Four pairs in 14 levels of a rectangular box, with constant pairing

A grain has 14 twofold levels at ε₁, …, ε₁₄ = 0, 0.8, 1, 2.7, 5.5, 6.4, 6.6, 7.4, 8, 9.3, 9.8, 11.9, 12, 13. With b_i† creating a pair in level i and n_i = b_i†b_i = 0 or 1, H = Σ 2ε_i n_i − Σ G_ij b_i†b_j, where G_ij = 0.3 for all i and j. Bound the lowest energy E of 8 electrons that are all paired (1,001 states).

Bounds are rounded outwards (lower ones down, upper ones up). Gaps come from the printed numbers.

The best single filling of four levels gives E ≤ 9 − 1.2 = 7.8. Second-order perturbation theory lowers that by 0.3²/5.6 + 0.3²/7.4 + 0.3²/7.8 + 0.3²/9 + … (40 terms) ≈ 0.262, to 7.538, which the bounds below show to be over E. ⟨H⟩ is linear in the positive matrix P_ij = ⟨b_i†b_j⟩ of trace 4, and a single pair's energies are ≥ −0.58, 1.13, 1.85, 5.09, …, so E ≥ 4·(−0.58) = −2.32. Yang's cap of 4·11/14 = 22/7 on P's eigenvalues gives E ≥ (22/7)·(−0.58) + (6/7)·1.13 ≥ −0.86.

Projected BCS gives E ≤ 7.4417 and diagonalization gives E ≤ 7.4367, a gain of 0.3633 on the single filling, and gaps are shares of that. Minimizing ⟨H⟩ under more and more conditions that every state obeys (⪰ 0 marks a Gram matrix) gives lower bounds:
(1) P ⪰ 0, ⟨n_i⟩ ≤ 1 and Σ⟨n_i⟩ = 4 (105 moments, 40 ms): E ≥ 2.6792, gap 1310%. This optimum has |P(1,2)| = 1.00, above √((1 − ⟨n₁⟩)(1 − ⟨n₂⟩)) = √((1 − 1.00)(1 − 1.00)), which (2) forbids.
(2) Holes, ⟨b_i b_j†⟩ ⪰ 0 (105 moments, 50 ms): E ≥ 7.4321, gap 1.3%.
(3) Positive density matrices for all 91 sets of two levels (196 moments, 0.4 s): E ≥ 7.4321, no gain to these digits.
(4) ⟨n_i n_j⟩ ⪰ 0 and Σ_j ⟨n_i n_j⟩ = 4⟨n_i⟩ (196 moments, 0.4 s): E ≥ 7.4331, gap 0.99%.
(5) The 28 matrices ⟨m b_i†b_j + (1 − m) b_j b_i†⟩ ⪰ 0, with m = n_k or 1 − n_k and i, j ≠ k (196 moments, 0.5 s): E ≥ 7.4331, no gain to these digits.
(6) Both halves of (5) separately, with Σ_(k≠i,j) ⟨n_k b_i†b_j⟩ = 3 P_ij for i ≠ j (1,288 moments, 2 s): E ≥ 7.4346, gap 0.58%.
At (5), dropping (2) gives 7.4299, (3) gives 7.4321 and (4) gives 7.4321.

Some of the moments at some of these optima (uncertified), beside the trial states':
optimum | (1) | (2) | (4) | (6) | projected BCS | diagonalization
⟨n₁⟩ | 1.00 | 0.99 | 0.99 | 0.99 | 0.99 | 0.99
⟨n₂⟩ | 1.00 | 0.99 | 0.99 | 0.99 | 0.99 | 0.99
⟨n₃⟩ | 1.00 | 0.99 | 0.99 | 0.99 | 0.99 | 0.99
⟨n₄⟩ | 0.83 | 0.98 | 0.98 | 0.98 | 0.98 | 0.98
⟨n₅⟩ | 0.04 | 0.01 | 0.01 | 0.01 | 0.01 | 0.01
⟨n₆⟩ | 0.03 | 0.01 | 0.01 | 0.01 | 0.01 | 0.01
⟨n₇⟩ | 0.03 | 0.01 | 0.01 | 0.01 | 0.01 | 0.01
⟨n₈⟩ | 0.02 | 0.01 | 0.005 | 0.005 | 0.005 | 0.005
⟨n₁₄⟩ | 0.005 | 0.001 | 0.001 | 0.001 | 0.001 | 0.001
P(4,1) | 0.91 | 0.01 | 0.01 | 0.01 | 0.01 | 0.01
P(4,3) | 0.91 | 0.01 | 0.01 | 0.01 | 0.01 | 0.01
P(4,5) | 0.19 | 0.08 | 0.08 | 0.08 | 0.07 | 0.08
P(4,6) | 0.15 | 0.06 | 0.06 | 0.06 | 0.06 | 0.06
P(4,14) | 0.06 | 0.02 | 0.02 | 0.02 | 0.02 | 0.02
P's top eigenvalue | 4.00 | 1.06 | 1.06 | 1.06 | 1.06 | 1.06

In all, E is 7.4346 to 7.4367, with the lower bound from step (6), whose own certificate isn't printed. Other sectors are bounded by separate runs of step (6) and of the trial states. A single electron added to level 5 blocks it and brings ε = 5.5, for an energy of 13.0141 to 13.0152, while 4 pairs have 7.4346 to 7.4367 and 5 have 17.8206 to 17.8308. The first minus the mean of the other two, an odd–even difference, is 0.3803 to 0.3876, so an unpaired electron in this level costs energy.